Two electrons in an oblate quantum dot

Two electrons in a trap with frequencies 1, 1 and 2.5 have the relative Hamiltonian H = p² + ¼[x² + y² + 6.25z²] + λ/r on ℝ³, in oscillator units, with λ = 20. E₁ ≤ E₂ ≤ … are its triplet levels that are odd in z, with angular momentum 0 about that axis.

Bounds, including ρ, are rounded outwards (lower ones down, upper ones up). Gaps come from the printed numbers.

At λ = 0, the levels 2.5(i + ½) + (j + 1), with i odd and j = 0, 2, …, begin with 4.75 at (1, 0), 6.75 at (1, 2), 8.75 at (1, 4), 9.75 at (3, 0), 10.75 at (1, 6), 11.75 at (3, 2), 12.75 at (1, 8), 13.75 at (3, 4) and 14.75 at (1, 10). The tangent 20/r ≥ 30/3.46 − 10r²/3.46³ takes 0.9656766 off each squared trap frequency, leaving modes 2.29877 and 0.18527. So E₁ ≥ 12.303 from 8.67052 + 1.5 × 2.29877 + 1 × 0.18527 and E₂ ≥ 12.674 from 8.67052 + 1.5 × 2.29877 + 3 × 0.18527.

Trial functions are rᵏ Y(l, m = 0) exp(−0.4r²), with θ the angle from the z axis and |l| ≤ k ≤ D. H sends rᵏ to [l(l + 1) − k(k + 1)]rᵏ⁻² + λrᵏ⁻¹ + (1.6k + 2.4)rᵏ + (−0.39 + 1.3125 cos²θ)rᵏ⁺², and between l = 1, 3 and 5, cos²θ has diagonal 3/5, 23/45, 59/117 and couplings √(12/175) and √(400/6237).

Levels rise with λ, and if Eₙ₊₁ ≥ ρ, a state with mean η < ρ and variance σ² proves Eₙ ≥ η − σ²/(ρ − η). So start from E₉ ≥ 14.75, and raise λ while the Ritz value of E₈ (D = 28) stays under that.
λ | Ritz values just below η | η − σ²/(ρ − η) | from here on
2.5 | 11.09, 11.69, 12.82, 13.61 | 14.6704 − (7.7×10⁻⁶)/(14.75 − 14.6704) | E₈ ≥ 14.67
5 | 10.80, 12.27, 12.62, 13.85 | 14.4657 − (3.5×10⁻⁵)/(14.67 − 14.4657) | E₇ ≥ 14.465
6.5 | 9.81, 11.40, 12.90, 13.19 | 14.4439 − (6.5×10⁻⁶)/(14.465 − 14.4439) | E₆ ≥ 14.443
9.5 | 9.54, 11.07, 12.57, 14.03 | 14.3235 − (3.4×10⁻⁶)/(14.443 − 14.3235) | E₅ ≥ 14.323
10 | 9.73, 11.26, 12.77 | 14.2072 − (4.3×10⁻⁶)/(14.323 − 14.2072) | E₄ ≥ 14.207
13.5 | 10.98, 12.56 | 14.06702 − (1.71×10⁻⁶)/(14.207 − 14.06702) | E₃ ≥ 14.067
18 | 12.43 | 14.0393 − (3.9×10⁻⁷)/(14.067 − 14.0393) | E₂ ≥ 14.039

At λ = 20, take ρ = 14.039. The same inequality, Temple's, now bounds E₁ from the unrounded η and σ². E₁'s gap is relative to its Coulomb shift 8.28.
D | functions | E₁ | σ² for E₁ | gap | time
4 | 6 | ≤ 14.469 | 4.0 | – | 7 ms
6 | 12 | [8.72, 13.57] | 2.3 | 59% | 9 ms
8 | 20 | [11.89, 13.20] | 1.1 | 16% | 20 ms
12 | 42 | [12.92, 13.04] | 0.11 | 1.4% | 20 ms
16 | 72 | [13.0212, 13.0255] | 0.0043 | 0.052% | 40 ms
24 | 156 | [13.0252362, 13.0252375] | 1.2×10⁻⁶ | 1.6×10⁻⁵% | 90 ms
32 | 272 | [13.025237452, 13.025237453] | 1.2×10⁻¹⁰ | 1.2×10⁻⁸% | 0.25 s
Neither 6.75 nor 12.674 could have served as Temple's ρ for E₁. E₁'s trial state has weights 0.2151, 0.4303, 0.2506, 0.0815, 0.0186, 0.0034, 0.0005 in l = 1, 3, 5, 7, 9, 11, 13, and under 0.0001 in each other l.